Temple and Schur bounds for Ni₃Cr₂ as a trigonal bipyramid without equatorial bonds

Sites 1, 2, 3 are Ni²⁺ (s = 1); sites 4, 5 are Cr³⁺ (s = 3/2). H = Σ J Sᵢ·Sⱼ over 6 bonds (model values, cm⁻¹):
J = 8 on 1–4, 1–5, 2–4, 2–5, 3–5
J = 6 on 3–4
Bound E(S), the lowest energy of total spin S, and find the ground state's spin.

Bounds are rounded outwards (lower ones down, upper ones up), and the squared elements w and the terms of Schur's sum are rounded up. Errors and differences come from the printed numbers.

With S(…) summing spins, H is H₀ = 8 S(1,2,3)·S(4,5) plus V = −2 S₃·S₄. If S(1,3), S(1,2,3) and S(4,5) have spins a, b and c, H₀ has Kambe's levels ε = −4 b(b+1) − 4 c(c+1) + 4 S(S+1). Also −2 S₃·S₄ ≥ −2×1×(3/2) = −3.

By Weyl, a sector's nth level is at least its nth ε − 3; ρ is this bound for n = 2. Its first Kambe state has ⟨H⟩ = η ≥ E, where each bond of V adds J × projection factors × the dot product of the groups it joins. V's squared elements w to other states follow from 6j symbols, and only nonzero ones are listed. Temple gives E ≥ η − Σw/(ρ − η) if η < ρ. The Schur complement gives E ≥ L if L < ρ and Σ w/(ε − 3 − L) ≤ η − L.

S = 0, 7 multiplets: (a, b, c) = (2, 3, 3) at ε = −96, (1, 2, 2) at −48, (2, 2, 2) at −48, (0, 1, 1) at −16, …
  η = −96 − 2×(1/3)×(1/2)×(−12) = −92, and ρ = −51.
  To (1, 2, 2) at −48: w = 2²×21/40 = 2.1
  To (2, 2, 2) at −48: w = 2²×7/40 = 0.7
  Temple: E ≥ −92 − 2.8/41 ≥ −92.0683.
  Schur: L = −92.0682 works, as 2.1/41.0682 + 0.7/41.0682 ≤ 0.051135 + 0.017045 = 0.06818 ≤ 0.0682.

S = 1, 18 multiplets: (a, b, c) = (2, 3, 3) at ε = −88, (1, 2, 3) at −64, (2, 2, 3) at −64, (2, 3, 2) at −64, …
  η = −88 − 2×(1/3)×(1/2)×(−11) = −253/3, between −84.333334 and −84.333333, and ρ = −67.
  To (1, 2, 3) at −64: w = 2²×1/6 < 0.66667
  To (2, 2, 3) at −64: w = 2²×1/18 < 0.22223
  To (2, 3, 2) at −64: w = 2²×1/9 < 0.44445
  To (1, 2, 2) at −40: w = 2²×7/15 < 1.8667
  To (2, 2, 2) at −40: w = 2²×7/45 < 0.62223
  Temple: E ≥ −84.333334 − 3.82228/17.333333 ≥ −84.5539.
  Schur: L = −84.4697 works, as 0.66667/17.4697 + 0.22223/17.4697 + 0.44445/17.4697 + 1.8667/41.4697 + 0.62223/41.4697 ≤ 0.038162 + 0.012721 + 0.025442 + 0.045014 + 0.015005 = 0.136344 ≤ 0.136366.

Diagonalization certifies −92.062269 ≤ E(0) ≤ −92.062268. Errors from that upper end, relative to η − E ≈ −92 + 92.062268 = 0.062268, with Schur and Ritz keeping the lowest Kambe states exactly:
  Weyl: ≥ −99 (11142%)
  Temple: ≥ −92.0683 (9.7%)
  1 state: ≥ −92.0682 (9.5%), ≤ −92 (100%)
  3 states: ≥ −92.062273 (<0.01%), ≤ −92.06213 (0.22%)
  6 states: ≥ −92.062269 (<0.01%), ≤ −92.062268 (<0.01%)
With the true second level, about −47.176, in place of ρ, Temple's formula would give −92 − 2.8/44.824 ≈ −92.06247, an error of 0.32%.

For other spins Weyl gives E(2) ≥ −75 from (2, 3, 3), E(3) ≥ −51 from (2, 3, 3), E(4) ≥ −19 from (2, 3, 3), and no less for the rest. So S = 0 is lowest, by between −84.4697 + 92.062268 = 7.592568 and −84.333333 + 92.062269 = 7.728936 cm⁻¹.